The spectral gap from a supersymmetric partner

(a) On the line let W = x³ + x and H₋ = −d²/dx² + W² − W′. Bound the gap Δ above its ground state.
(b) As in (a), with W = x³ + 3x/2.
(c) As in (a), with W = x³ + 3x.

Bounds are rounded outwards (lower ones down, upper ones up). Percentages come from the rounded numbers as printed.

(a) With Q = d/dx + W, H₋ = Q†Q annihilates the normalizable exp(−∫W). QQ† has the same spectrum without that zero, so Δ is the lowest level of H = QQ† = −d²/dx² + V, with V = W² + W′. V and its ground state are even, so only x > 0 is written. For x > 0, V = x⁶ + 2x⁴ + 4x² + 1.

As H = H₋ + 2W′ and
  2W′ − 2 = 6x² ≥ 0
the Bakry–Émery bound is Δ ≥ 2.

For real w(x), integrating ‖ψ′ + wψ‖² by parts gives H = A†A + U, with A = d/dx + w and U = V + w′ − w² (w(0) = 0 leaves no boundary term). As A†A ≥ 0, Δ ≥ inf U, and a number lies under U if the difference can be written with no negative term.

With w = ax, U = x⁶ + 2x⁴ + (4 − a²)x² + a + 1, and inf U is largest near a = 2.24. For w = 7x/3,
  w′ = 7/3 and w² = 49x²/9
  U = x⁶ + 2x⁴ − 13x²/9 + 10/3
  U − 31/10 = x⁶ + 2x⁴ − 13x²/9 + 7/30 = x²(x² − 1/3)² + (8/3)(x² − 7/24)² + 7/1080 ≥ 0
so Δ ≥ 31/10 = 3.1.

No orthogonality is needed for an upper bound on the partner. The state ψ = e^(−ax²/2) has ⟨xⁿ⁺²⟩/⟨xⁿ⟩ = (n + 1)/(2a), and kinetic energy a/2. So ⟨H⟩ = a/2 + 15/(8a³) + 3/(2a²) + 2/a + 1, which has a minimum near a = 2.76, and a = 8/3 gives Δ ≤ 4/3 + 405/4096 + 27/128 + 3/4 + 1 = 41695/12288 < 3.394.

So 3.100 ≤ Δ ≤ 3.394, a gap of 8.7% of Δ itself. Numerically (uncertified) Δ ≈ 3.3730. On the same scale the lower bounds 2.000 and 3.100 miss it by 41% and 8.1%, and the upper by 0.62%.

(b) For x > 0, V = x⁶ + 3x⁴ + 21x²/4 + 3/2.

As H = H₋ + 2W′ and
  2W′ − 3 = 6x² ≥ 0
the Bakry–Émery bound is Δ ≥ 3.

With w = ax, U = x⁶ + 3x⁴ + (21/4 − a²)x² + a + 3/2, and inf U is largest near a = 2.56. For w = 5x/2,
  w′ = 5/2 and w² = 25x²/4
  U = x⁶ + 3x⁴ − x² + 4
  U − 47/12 = x⁶ + 3x⁴ − x² + 1/12 = 3(x² − 1/6)² + x⁶ ≥ 0
so Δ ≥ 47/12 > 3.9166.

With w = bx³ + ax, U = (1 − b²)x⁶ + (3 − 2ab)x⁴ + (−a² + 3b + 21/4)x² + a + 3/2, and inf U is largest near a = 2.67 and b = 0.667. For w = 2x³/3 + 8x/3,
  w′ = 2x² + 8/3 and w² = 4x⁶/9 + 32x⁴/9 + 64x²/9
  U = 5x⁶/9 − 5x⁴/9 + 5x²/36 + 25/6
  U − 25/6 = 5x⁶/9 − 5x⁴/9 + 5x²/36 = (5/9)x²(x² − 1/2)² ≥ 0
so Δ ≥ 25/6 > 4.1666.

The state ψ = e^(−ax²/2) has ⟨xⁿ⁺²⟩/⟨xⁿ⟩ = (n + 1)/(2a), and kinetic energy a/2. So ⟨H⟩ = a/2 + 15/(8a³) + 9/(4a²) + 21/(8a) + 3/2, which has a minimum near a = 3.06, and a = 3 gives Δ ≤ 3/2 + 5/72 + 1/4 + 7/8 + 3/2 = 151/36 < 4.1945.

So 4.1666 ≤ Δ ≤ 4.1945, a gap of 0.67% of Δ itself. Numerically (uncertified) Δ ≈ 4.17865. On the same scale the lower bounds 3.0000, 3.9166 and 4.1666 miss it by 28%, 6.3% and 0.29%, and the upper by 0.38%.

(c) For x > 0, V = x⁶ + 6x⁴ + 12x² + 3.

As H = H₋ + 2W′ and
  2W′ − 6 = 6x² ≥ 0
the Bakry–Émery bound is Δ ≥ 6.

With w = ax, U = x⁶ + 6x⁴ + (12 − a²)x² + a + 3, and inf U is largest near a = 3.70. For w = 11x/3,
  w′ = 11/3 and w² = 121x²/9
  U = x⁶ + 6x⁴ − 13x²/9 + 20/3
  U − 263/40 = x⁶ + 6x⁴ − 13x²/9 + 11/120 = (1690/297)(x² − 33/260)² + x⁶ + 92x⁴/297 ≥ 0
so Δ ≥ 263/40 = 6.575.

The state ψ = e^(−ax²/2) has ⟨xⁿ⁺²⟩/⟨xⁿ⟩ = (n + 1)/(2a), and kinetic energy a/2. So ⟨H⟩ = a/2 + 15/(8a³) + 9/(2a²) + 6/a + 3, which has a minimum near a = 4.13, and a = 4 gives Δ ≤ 2 + 15/512 + 9/32 + 3/2 + 3 = 3487/512 < 6.811.

So 6.575 ≤ Δ ≤ 6.811, a gap of 3.5% of Δ itself. Numerically (uncertified) Δ ≈ 6.8004. On the same scale the lower bounds 6.000 and 6.575 miss it by 12% and 3.3%, and the upper by 0.16%.